Ground state of a quantum graph with two independent loops and three Dirichlet ends

The wires are AC, BD, FG of length 1; AB, AE, AO of length 2; BE, CF, EG, GH, CO, FO of length 4. On each, the Hamiltonian is −d²/dx². At an end marked O, ψ = 0. At the vertices A to H, ψ is continuous and its outgoing slopes add up to zero. Bound the lowest level λ₁.

Bounds are rounded outwards (lower ones down, upper ones up), and the tabulated energies are rounded up. Gaps come from the printed bounds.

The total length is 33, and cutting BD or GH would isolate a part from O, so rearrangement onto an interval with one free end gives λ₁ ≥ π²/4356 ≥ 0.00226.

The torsion function w solves −w″ = 1. Its vertex values, named after the vertices, obey Σ(own − neighbour's)/ℓ = Σℓ/2, summed over a vertex's wires, of lengths ℓ:

5A − B − 2C − E = 7
−2A + 7B − 4D − E = 14
−4A + 6C − F = 18
−2B + 2D = 1
−2A − B + 4E − G = 20
−C + 6F − 4G = 18
−E − 4F + 6G − H = 18
−G + H = 8

So (A, B, C, D, E, F, G, H) = (16374, 21911, 16304, 22224, 22969, 21060, 24697, 29705)/626.

wire | ℓ | w, with x from the first end | maximum | ∫w | ∫w²
AB | 2 | 8187/313 + 6789x/1252 − x²/2 | 35.00 at B | 61.82 | 1924.2
AC | 1 | 8187/313 + 243x/626 − x²/2 | 26.23 at x = 243/626 | 26.18 | 685.6
AE | 2 | 8187/313 + 7847x/1252 − x²/2 | 36.69 at E | 63.51 | 2035.6
BD | 1 | 21911/626 + x − x²/2 | 35.50 at D | 35.33 | 1248.6
BE | 4 | 21911/626 + 3033x/1252 − x²/2 | 37.94 at x = 3033/1252 | 148.72 | 5531.8
CF | 4 | 8152/313 + 2441x/626 − x²/2 | 33.65 at x = 2441/626 | 124.71 | 3908.6
EG | 4 | 22969/626 + 842x/313 − x²/2 | 40.31 at x = 842/313 | 157.62 | 6215.0
FG | 1 | 10530/313 + 1975x/313 − x²/2 | 39.45 at G | 36.63 | 1344.6
GH | 4 | 24697/626 + 4x − x²/2 | 47.45 at H | 179.14 | 8045.7
AO | 2 | 8187/313 − 7561x/626 − x²/2 | 26.16 at A | 26.82 | 473.8
CO | 4 | 8152/313 − 1412x/313 − x²/2 | 26.04 at C | 57.42 | 1051.9
FO | 4 | 10530/313 − 4013x/626 − x²/2 | 33.64 at F | 72.62 | 1697.0

For a positive function, the least value of −w″/w is a lower bound (Barta), so λ₁ ≥ 1/max w ≥ 0.02107. As a trial state, w gives λ₁ ≤ ∫w/∫w² ≈ 990.5/34162, at most 0.02900.

A bound on λ₂ comes from the trace of the Green function. Between vertices it is the inverse R of the conductance matrix, and 313R has the lower triangle

A: 382
B: 368 815
C: 288 284 440
D: 368 815 284 1128
E: 340 457 276 457 691
F: 200 232 236 232 296 616
G: 228 277 244 277 375 552 767
H: 228 277 244 277 375 552 767 2019

Setting ψ = 0 at all vertices lowers no level, and reduces Σ1/λₙ by T = Σℓ(Rᵤᵤ + Rᵤᵥ + Rᵥᵥ)/3 = (3130 + 1110 + 2826 + 2758 + 7852 + 5168 + 7332 + 1935 + 14212 + 764 + 1760 + 2464)/939 = 51311/939. It leaves the lowest levels π²/16 and π²/16. So 1/λ₁ ≤ T + 16/π², or λ₁ ≥ 0.01777, and 1/λ₂ ≤ T + 32/π² − 1/0.02900, or λ₂ ≥ 0.0427.

With more digits, the energy of w is 990.542/34162.5 ≈ 0.028995, and its variance is 33/34162.5 − 0.028995² ≈ 0.0001253. Temple's bound is 0.028995 − 0.0001253/(0.0427 − 0.028995), so λ₁ ≥ 0.01985, no better than Barta's 0.02107. Each further step solves −v″ = w and replaces w by v. The table gives its energy and variance, and Temple's bound both with λ₂ ≥ 0.0427 and with λ₂ ≥ 0.0879, which an exact count of levels proves.

step | upper | variance | lower, with 0.0427 | with 0.0879 | smaller gap/upper | time so far
1 | 0.028996 | 0.0001253 | 0.01985 | 0.02686 | 7.4% | <1 ms
2 | 0.0286273 | 1.54×10⁻⁶ | 0.028517 | 0.028601 | 0.092% | 2 ms
3 | 0.0286110 | 1.015×10⁻⁷ | 0.0286037 | 0.0286092 | 0.0063% | 4 ms
4 | 0.028609521 | 9.7×10⁻⁹ | 0.02860883 | 0.02860935 | 0.00060% | 6 ms